Three different atoms in a one-dimensional trap

Atoms A, B and C of masses 3, 1 and 2 move on a continuous line, each in a harmonic trap with ħ = ω = 1. Pairs repel by gδ(x − x′), with g(AB) = 0.5, g(AC) = 5 and g(BC) = 10. E is the lowest level of odd parity of the internal motion, without the centre of mass's ½.

Bounds are rounded outwards (lower ones down, upper ones up). Gaps come from the printed numbers.

In mass-scaled coordinates this is a plane oscillator, where a pair of reduced mass μ makes a δ line of strength γ = g√μ: 0.5√(3/4) = 0.43301 for AB, 5√(6/5) = 5.4772 for AC and 10√(2/3) = 8.1650 for BC. Each ordering fills a wedge of angle φ, with cos²φ = (3/4) × (6/5)/3² = 1/10 (71.57°) for BAC, cos²φ = (3/4) × (2/3)/1² = 1/2 (45.00°) for ABC and cos²φ = (6/5) × (2/3)/2² = 1/5 (63.43°) for ACB. Free levels are 2, 2, 4, 4, 4, 4, 6, 6, …, and hard cores on all three pairs give 1 + 180°/71.57° in BAC, so 2 ≤ E ≤ 3.516.

In the free states with (1, 0) and (0, 1) quanta along and across AB, √π V = 0.43301 × [[1, 0], [0, 0]] + 5.4772 × [[1/10, 3/10], [3/10, 9/10]] + 8.1650 × [[1/2, −1/2], [−1/2, 1/2]] ≈ [[5.063, −2.439], [−2.439, 9.012]], with eigenvalues 3.899 and 10.176, so first order estimates 2 + 3.899/√π = 4.200, beyond even the hard-core value.

Weinstein weakens each line by letting it act on only n Hermite modes. With G their free resolvent, each negative eigenvalue of 1/γ + G(ε) is a level lifted above ε. Take ε = 2.65 and the mode x exp(−x²/2), which leaves 1.15 for the motion across. On one line G = Γ(−0.325)/2Γ(0.175) = −0.3898. Between lines whose directions differ by θ, √π G = Σⱼ C(2j, j) 4⁻ʲ cos²ʲ⁻¹θ (cos²θ − 2j sin²θ)/(2j + 2 − ε):
AB and AC, θ = 71.57°: √(1/10) × [−1/0.65 − (17/20)/1.35 − (21/160)/3.35 − (53/3200)/5.35 − 0.00194/7.35 + …], so the whole series gives G = −0.3944
AB and BC, θ = 45.00°: √(1/2) × [−1/0.65 − (1/4)/1.35 − (9/32)/3.35 − (25/128)/5.35 − (245/2048)/7.35 + …], so G = −0.7477
AC and BC, θ = 180° − 63.43°: −√(1/5) × [−1/0.65 − (7/10)/1.35 − (9/40)/3.35 − (23/400)/5.35 − (217/16000)/7.35 + …], so G = 0.5392.
On AB, AC and BC, 1/γ + G = [[2.3094 − 0.3898, −0.3944, −0.7477], [−0.3944, 0.1826 − 0.3898, 0.5392], [−0.7477, 0.5392, 0.1225 − 0.3898]], with eigenvalues −0.812, −0.013 and 2.27. Of two free levels under 2.65, none can stay, so E ≥ 2.65. At 2.7, [[1.991, −0.379, −0.707], [−0.379, −0.135, 0.517], [−0.707, 0.517, −0.196]] lifts one of two, too few.

Rayleigh–Ritz with polynomials in each wedge's polar coordinates gives upper bounds. Gaps are relative to the shift from 2, about 0.668.
n | trial functions | lower | upper | gap | time
1 | 6 | 2.65 | 2.81 | 24% | 0.12 s
2 | 18 | 2.6659 | 2.6701 | 0.63% | 0.13 s
4 | 60 | 2.66729 | 2.66771 | 0.063% | 0.15 s
8 | 126 | 2.667570 | 2.667659 | 0.013% | 0.22 s
16 | 270 | 2.667634 | 2.667654 | 0.0030% | 0.45 s
32 | 432 | 2.6676486 | 2.6676529 | 0.00064% | 1.1 s
So 2.6676486 ≤ E ≤ 2.6676529. Eight modes give 2.438 without AB (whose trial ⟨V⟩ is 0.189), 2.090 without AC (whose trial ⟨V⟩ is 0.070) and 2.177 without BC (whose trial ⟨V⟩ is 0.024).

The same methods enclose the other low levels of this symmetry.
level | free | bounds (lower at n = 8) | all cores hard
second | 2 | [3.530384, 3.530469] | 1 + 180°/63.43° ≈ 3.838 in ACB
third | 4 | [4.110521, 4.110527] | 1 + 180°/45.00° ≈ 5.000 in ABC
fourth | 4 | [4.62203, 4.62229] | 3 + 180°/71.57° ≈ 5.515 in BAC
fifth | 4 | [5.44871, 5.44886] | 3 + 180°/63.43° ≈ 5.838 in ACB
sixth | 4 | [5.48111, 5.48136] | 1 + 360°/71.57° ≈ 6.030 in BAC

Scaling all couplings:
g(AB), g(AC), g(BC) | lower at n = 16 | upper
0.05, 0.5, 1 | 2.1735820 | 2.1735824
0.25, 2.5, 5 | 2.4864356 | 2.4864440
1, 10, 20 | 2.879726 | 2.879754
5, 50, 100 | 3.328962 | 3.328978